Weighted clusters for the spin-1/2 Heisenberg model on a modulated simple cubic lattice, J = (−1, 1)

Spins 1/2 sit on an infinite simple cubic lattice with a periodic pattern of couplings. Its 3D cell has four sites (A1 to A4), and A3(1,0,0) is A3 shifted by (1,0,0) cells. Each cell's twelve bonds form two symmetry classes:
class 1, J₁ = −1: A1–A2, A1–A3(1,0,0), A1–A4, A2–A3(1,1,0), A2–A4(0,0,−1), A3–A4 (making a connected net)
class 2, J₂ = 1: A1–A2(1,0,1), A1–A3(1,1,1), A1–A4(1,1,0), A2–A3, A2–A4(0,1,0), A3–A4(−1,0,−1) (making a connected net)
H = Σ J Sᵢ·Sⱼ counts each bond once, with ħ = 1. Bound the ground-state energy per site, e.

Bounds are rounded outwards (lower ones down, upper ones up). Unless stated otherwise, gaps and percentages come from the printed numbers.

Let c₁, c₂ be the means of ⟨S·S⟩ over each class. Then e = −1.5 c₁ + 1.5 c₂. Adding angular momenta shows −c₁ ≥ −1/4 on a bond and 3c₂ ≥ −5/4 on a three-arm star (A1, A2(1,0,1), A4(1,1,0), A3(1,1,1)). Multiplying by 1.5 and 0.5 and summing gives e ≥ −1.0000.

Any state bounds e from above. These repeat a unit along the given cell vectors, perhaps with commuting or disjoint gates on top, so that interval arithmetic can evaluate them on the infinite lattice.
optimized unit | repeated by | e ≤
16 unentangled spins | (1,1,2) (1,−1,0) (0,1,−1) | −0.4330
16 spins with 48 commuting gates exp(−iθSᶻSᶻ), one a bond, in local axes | (1,1,2) (1,−1,0) (0,1,−1) | −0.5223
one 16-site cluster | (1,1,2) (1,−1,0) (0,1,−1) | −0.5094
one 16-site cluster joined by four 4-site gates | (1,1,2) (1,−1,0) (0,1,−1) | −0.5307

For Anderson's cluster bound, spread one cell's total couplings, −6 for c₁ and 6 for c₂, over the matching terms in a cluster, to make an operator W. Averaged over its symmetry copies, ⟨W⟩ = 4e in the ground state, so e ≥ λ/4 for its lowest eigenvalue λ. The weights can be tuned, and other terms added with weights that cancel over equivalent places, since neither changes that average. These are six of 47 clusters tried with tuned weights, each the best trade-off of bound and simplicity in its size range, except V, picked as a weaker contrast:
I, a square with two of its 16 neighbours: A1, A2, A3, A4, A1(−1,0,−1), A4(−1,0,−1)
II, A1 with three of its six neighbours and four further sites: A1, A2, A4, A3(1,0,0), A3, A2(0,−1,0), A4(0,0,−1), A1(−1,−1,−1)
III, a hexagon with five of its 20 neighbours: A1, A2, A4(0,1,0), A1(−1,0,0), A2(0,0,1), A4, A3, A3(1,1,1), A1(−1,−1,0), A3(0,0,1), A4(−1,0,0)
IV, a square with eight of its 16 neighbours: A1, A2, A3, A4, A1(−1,0,0), A4(0,0,−1), A2(0,0,1), A3(1,0,0), A2(0,−1,0), A3(1,1,1), A4(0,1,0), A1(−1,−1,−1)
V, a hexagon with seven of its 20 neighbours: A1, A2, A3, A1(−1,0,0), A2(0,0,1), A3(1,1,1), A4, A1(−1,0,−1), A3(0,1,1), A2(1,1,1), A4(1,1,0), A4(−1,0,−1), A4(0,1,1)
VI, a square with ten of its 16 neighbours: A1, A2, A3, A4, A1(−1,0,0), A4(0,0,−1), A2(0,0,1), A3(1,0,0), A2(0,−1,0), A3(1,1,1), A4(0,1,0), A1(−1,−1,−1), A1(−1,0,−1), A4(−1,0,−1)

The table has certified lower bounds on e, with the number of free weights in brackets. The gap is from a row's best bound to the best trial state's energy, relative to that energy's magnitude, 0.5307.
cluster | sites | bonds by class | equal weights | tuned weights | added pair terms | added four-site terms | gap | seconds
I | 6 | 4+3 | −0.9088 | −0.7842 (3) | none free | none free | 48% | <0.1
II | 8 | 6+6 | −0.7945 | −0.7015 (2) | −0.6963 (4) | none free | 31% | <0.1
III | 11 | 7+10 | −0.7439 | −0.6814 (15) | −0.6680 (42) | not run | 26% | 1
IV | 12 | 9+11 | −0.7300 | −0.6688 (9) | −0.6641 (22) | not run | 25% | 0.5
V | 13 | 9+9 | −0.8478 | −0.7475 (4) | −0.7080 (12) | not run | 33% | 3
VI | 14 | 10+13 | −0.7288 | −0.6588 (11) | −0.6422 (33) | not run | 21% | 5
On VI, tuned weights close 35% of the gap from −0.7288 and added pair terms 8.4%. The 12 sites of IV beat the 13 of V by 0.0439.

Number the sites of VI from 1 to 14. Each row's terms share its weight evenly.
for | terms | equal weight | mean in a ground state of that W | tuned weight
c₁ | 1–2, 3–4 | −1.2 | 0.045 | −1.86
c₁ | 1–4 | −0.6 | 0.110 | −0.57
c₁ | 1–8, 4–7 | −1.2 | 0.136 | −0.56
c₁ | 2–6, 3–5 | −1.2 | 0.131 | −1.82
c₁ | 7–10, 8–9 | −1.2 | 0.071 | −0.84
c₁ | 13–14 | −0.6 | 0.137 | −0.35
c₂ | 1–10, 4–9 | 12/13 | −0.587 | 0.49
c₂ | 2–3 | 6/13 | 0.061 | 1.11
c₂ | 2–11, 3–12 | 12/13 | −0.325 | 1.48
c₂ | 2–13, 3–14 | 12/13 | −0.568 | 0.71
c₂ | 5–7, 6–8 | 12/13 | −0.503 | 0.45
c₂ | 5–11, 6–12 | 12/13 | −0.344 | 0.94
c₂ | 9–12, 10–11 | 12/13 | −0.203 | 0.82
Equal weights let c₂ be −0.587 on 1–10 but 0.061 on the equivalent 2–3. Tuning gives these two terms the weights 0.25 and 1.1, and both means become −0.302 in a mixture of the tuned W's lowest states. For total Sᶻ = 0, 1, 2, 3, 4, W's lowest levels are −2.6352, −2.6352, −2.6050, −2.5647, −2.4100, and no other sector goes below the least of them. With these rounded weights, interval Cholesky factorization proves W ≥ −2.6353, so e ≥ −0.6589. The table's −0.6588 comes from a separate certificate, with the weights tuned to seven decimals.

That optimum still tells apart operators that the lattice makes equivalent. Added terms equalize the sets (a), (b) and (c) in turn, each the best of up to four tried, using 14 of the 22 further free weights.
set | added terms | mean just before its turn | weight
(a) | S·S on 1–11, 4–12 | −0.002 | −0.271
(a) | S·S on 2–5, 3–6 | 0.008 | −0.389
(a) | S·S on 2–10, 3–9 | 0.013 | −0.032
(a) | S·S on 2–12, 3–11 | 0.032 | −0.07
(a) | S·S on 2–14, 3–13 | 0.020 | 0.098
(a) | S·S on 5–10, 6–9 | 0.035 | 0.124
(a) | S·S on 7–11, 8–12 | 0.024 | 0.161
(a) | S·S on 11–13, 12–14 | 0.109 | 0.379
(b) | S·S on 1–13, 4–14 | −0.339 | −0.192
(b) | S·S on 5–12, 6–11 | −0.204 | 0.229
(b) | S·S on 7–9, 8–10 | −0.316 | −0.037
(c) | S·S on 1–3, 2–4 | −0.037 | −0.064
(c) | S·S on 1–6, 4–5 | 0.0003 | 0.228
(c) | S·S on 1–7, 4–8 | 0.011 | 0.083
(c) | S·S on 1–9, 4–10 | −0.043 | −0.057
(c) | S·S on 2–8, 3–7 | −0.024 | 0.063
(c) | S·S on 5–14, 6–13 | −0.113 | −0.253
The 13 earlier weights are now −2.476, −0.429, −0.338, −2.323, −0.247, −0.187, 0.248, 1.278, 1.721, 0.962, 0.265, 0.913, 0.613. With this rounding, W ≥ −2.5771, so e ≥ −0.6443, a gain of 0.0146. With unrounded weights, the three steps bring 42%, 29% and 29% of the gain. The table's −0.6422 comes from a separate certificate, with all 33 free weights tuned to seven decimals.

The best lower bound is the table's entry for VI with added pair terms, whose certificate isn't printed. So −0.6422 ≤ e ≤ −0.5307, which is 0.0977 to 0.2092 below the unentangled state's −0.4330. Diagonalizing 16 sites with periods (1,1,2) (1,−1,0) (0,1,−1) gives an uncertified −0.6136.
uncertified mean | optimum of cluster VI | best trial state | difference × coefficient in e
c₁ | 0.1368 | 0.1109 | 0.0389
c₂ | −0.2913 | −0.2429 | 0.0726
The last column adds up to 0.1115, which is cluster VI's gap.

Retuning cluster IV, without added terms, at other values of J₂ gives these bounds, beside its uncertified means:
J₂ | e ≥ | c₁ | c₂
0.25 | −0.3458 | 0.17 | −0.23
0.5 | −0.4441 | 0.16 | −0.28
0.75 | −0.5535 | 0.14 | −0.30
1.25 | −0.7879 | 0.12 | −0.32
1.5 | −0.9101 | 0.11 | −0.33
2 | −1.1620 | 0.09 | −0.34
Used as a trial state at another J₂, the original ground state has energy e + (1.5 c₂)(J₂ − 1), which can't be below that row's bound. Since e ≤ −0.5307, J₂ = 2 gives c₂ ≥ (−1.1620 + 0.5307)/1.5 ≥ −0.421 and J₂ = 0.25 gives c₂ ≤ (−0.3458 + 0.5307)/(−1.125) ≤ −0.164.